An off-centre donor in a flat parabolic dot and a perpendicular magnetic field

The confinement has ω_x = 1 and ω_y = 1, and B = 4 lies along z. In effective atomic units and without spin, H = ½(p + A)² + ½(x − 0.5)² + ½y² − 1/r, with A = (−2y, 2x). Enclose E, the lowest level, in the 2D continuum.

Bounds, including intermediate ones, are rounded outwards (lower ones down, upper ones up). Gaps and percentages come from the printed numbers.

Expanded, H = H₀ − 1/r with H₀ = ½p² + 2.5r² − ½x + 2L_z + 0.125. Its normal modes have Ω⁴ − 18Ω² + 1 = 0, or Ω = 0.2361 and 4.236. So its spectrum starts at E₀ ≈ 2.236.

By the diamagnetic inequality, 0.45(p + A)² − 1/r ≥ −2/0.9. The rest of H is at least 0.374, so E ≥ −1.849. Giving 0.09p² to the attraction puts its level n = 1/2 at −2/0.18. Then H₀ − 0.09p² has Ω⁴ − 16.2Ω² + 0.01 = 0, or Ω = 0.02485 and 4.025; and a classical minimum of −0.9, so it's at least 1.124. Together, E ≥ −9.988. From above, the trial function e^(−λr) with n, m = 1/2, 0 has ⟨H⟩ = 0.5λ² − 2λ + 0.125 + 3.75/λ², and λ = 2.5 gives E ≤ −1.15.

To prove E ≥ ε, show that H − ε has no negative eigenvalue. For a share t of the kinetic energy, write H − ε = [t(p² + λ²)/2 − 1/r] + W. The bracket is diagonal in the Sturmians, which are Coulomb functions with the common exponent λ and ⟨1/r⟩ = 1. Its entries are tλn − 1, with n = radial nodes + |m| + ½, so only the first few are negative. If W ≥ 0, then W ≥ WP(PWP)⁻¹PW for any projector P (Aronszajn), and with P on a few Sturmians that leaves a finite matrix. For one function φ, with w = ⟨s, Wφ⟩ on each Sturmian s, the determinant changes sign, so that one negative eigenvalue is lifted, if ⟨φ, Wφ⟩ + Σw²/(tλn − 1) < 0. Sturmians left out of a table have w = 0.

Take t = 0.17, λ = 7 and ε = −2.7. Then H₀ − 0.085p² has Ω⁴ − 16.3Ω² + 0.0225 = 0, or Ω = 0.03715 and 4.037; and a classical minimum of −17/30, so it's at least 1.4704. That is at least ε + tλ²/2 = 1.465, so W ≥ 0. For the single Sturmian φ with n, m = 1/2, 0, which L_z annihilates,
  Wφ = [2.905/r − 21.675 + 2.5r² − ½x]φ.
The table has each operator's element between s and φ at λ = 1. By scaling, w is their sum with the weights −21.675/7 ≈ −3.0964, 2.5/7³ ≈ 0.0072886 and −0.5/7² ≈ −0.010204, plus 2.905 for s = φ.
s (n, m) | overlap | r² | x | w | tλn − 1 | w²/(tλn − 1)
1/2, 0 | 1/2 | 3/4 | 0 | 1.362 | −0.405 | −4.580
3/2, 0 | −1/2 | −9/4 | 0 | 1.532 | 0.785 | 2.990
3/2, 1 | 0 | 0 | 3√2/8 | −0.005411 | 0.785 | 3.7e-5
3/2, −1 | 0 | 0 | 3√2/8 | −0.005411 | 0.785 | 3.7e-5
5/2, 0 | 0 | 9/4 | 0 | 0.01640 | 1.975 | 1.4e-4
5/2, 1 | 0 | 0 | −√6/8 | 0.003124 | 1.975 | 4.9e-6
5/2, −1 | 0 | 0 | −√6/8 | 0.003124 | 1.975 | 4.9e-6
7/2, 0 | 0 | −3/4 | 0 | −0.005466 | 3.165 | 9.4e-6
The last column and ⟨φ, Wφ⟩ = 1.362 add up to −0.23 < 0. That lifts the bracket's only negative entry, so E ≥ −2.7.

A mixture φ = Σ c·s does better, at t = 0.18, λ = 5 and ε = −1.32. Then H₀ − 0.09p² has Ω⁴ − 16.2Ω² + 0.01 = 0, or Ω = 0.024846 and 4.0248; and a classical minimum of −0.9, so it's at least 1.1248. That covers ε + tλ²/2 = 0.93. With ⟨X⟩ for ⟨s, Xφ⟩ at λ = 5,
  w = ⟨s, Wφ⟩ = 4.1·n·c − 11.055⟨1⟩ + 2.5⟨r²⟩ − 0.5⟨x⟩, as L_z annihilates φ.
s (n, m) | c | ⟨1⟩ | ⟨r²⟩ | ⟨x⟩ | w | tλn − 1 | w²/(tλn − 1)
1/2, 0 | 15 | 2.000 | 0.1980 | 0 | 9.135 | −0.55 | −151.7
3/2, 0 | −5 | −3.200 | −0.7860 | 0 | 2.661 | 0.35 | 20.23
3/2, 1 | 0 | 0 | 0 | 0.7000 | −0.3500 | 0.35 | 0.35
3/2, −1 | 0 | 0 | 0 | 0.7000 | −0.3500 | 0.35 | 0.35
5/2, 0 | 1 | 1.500 | 1.230 | 0 | −3.258 | 1.25 | 8.492
5/2, 1 | 0 | 0 | 0 | −0.7961 | 0.3981 | 1.25 | 0.13
5/2, −1 | 0 | 0 | 0 | −0.7961 | 0.3981 | 1.25 | 0.13
7/2, 0 | 0 | −0.3000 | −0.9540 | 0 | 0.9315 | 2.15 | 0.40
7/2, 1 | 0 | 0 | 0 | 0.3637 | −0.1819 | 2.15 | 0.015
7/2, −1 | 0 | 0 | 0 | 0.3637 | −0.1819 | 2.15 | 0.015
9/2, 0 | 0 | 0 | 0.3720 | 0 | 0.9300 | 3.05 | 0.28
9/2, 1 | 0 | 0 | 0 | −0.06708 | 0.03354 | 3.05 | 3.7e-4
9/2, −1 | 0 | 0 | 0 | −0.06708 | 0.03354 | 3.05 | 3.7e-4
11/2, 0 | 0 | 0 | −0.06000 | 0 | −0.1500 | 3.95 | 0.0057
Here Σ cw = 120.5 and the last column sums to −121.3. Their total is negative, so E ≥ −1.32.

Now P takes all Sturmians with n ≤ N. The upper bound is Rayleigh–Ritz's in the same shells, with its own λ, and both are checked in interval arithmetic.
N | functions | λ | t | lower | upper | gap/binding | seconds, given λ
1/2 | 1 | 7 | 0.17 | −2.7 | −1.15 | 0.45 | 0.02
3/2 | 4 | 3.5 | 0.19 | −1.36 | −1.220 | 0.040 | 0.01
5/2 | 9 | 3 | 0.19 | −1.281 | −1.2290 | 0.015 | 0.02
9/2 | 25 | 6 | 0.16 | −1.23518 | −1.23435 | 2.4e-4 | 0.02
13/2 | 49 | 6 | 0.16 | −1.234568 | −1.2345484 | 5.6e-6 | 0.02
19/2 | 100 | 6 | 0.16 | −1.23455225 | −1.23455204 | 6.1e-8 | 0.04
With E₀ ≈ 2.236067977, the binding energy obeys 3.47062001 ≤ E₀ − E ≤ 3.47062023, and relative gaps use its lower end. The earlier lower bounds fall short of the best upper one by 18% (diamagnetic inequality), 252% (shared kinetic energy), 42% (one-function projection) and 2.5% (mixture). For a host like GaN (mass 0.22, permittivity 9.5) the energy unit is 66.3 meV, so this level lies about 230 meV below E₀ at 504 T.

Perturbation theory from −2 adds 1.0625 at first order, and −0.9705 (|m| = 0) and −21/1024 (|m| = 1) at second order. Its total, −1.929, is below the best lower bound by 20% of the binding energy.

Keeping only the lowest angular momenta, at N = 9/2 and the same λ, with t searched afresh:
max abs(m) | its weight in ψ at N = 19/2 (uncertified) | lower | upper
0 | 0.99757 | −1.2436 | −1.2272
1 | 0.00242 | −1.23519 | −1.23432
2 | 9.9e-6 | −1.23518 | −1.23435
3 | 6.1e-8 | −1.23518 | −1.23435

The best Ritz function's moments (uncertified), with the first trial's in brackets, are ⟨1/r⟩ ≈ 4.77 (5.00), ⟨x²⟩ ≈ 0.106 (0.120), ⟨y²⟩ ≈ 0.104 (0.120), ⟨x⟩ ≈ 0.0288 (0) and ⟨L_z⟩ ≈ −0.00184 (0).

Varying a factor on the confining frequencies:
factor | E₀ | binding at least | at most
0.3 | 2.022 | 3.4608 | 3.4609
0.7 | 2.119 | 3.4658 | 3.4659
1 | 2.236 | 3.4706 | 3.4707
1.4 | 2.441 | 3.4756 | 3.4757

The lowest level of H + gx is concave in g, and its slope is the mean ⟨x⟩. So the chords between lower bounds at ±g and E ≤ −1.23455204 enclose that mean.
g | lower at g | lower at −g | mean ≥ | ≤
0.1 | −1.23196582 | −1.23772539 | 0.0258 | 0.0318
0.01 | −1.23426732 | −1.23484307 | 0.02847 | 0.02911
0.002 | −1.23449480 | −1.23460996 | 0.02862 | 0.02896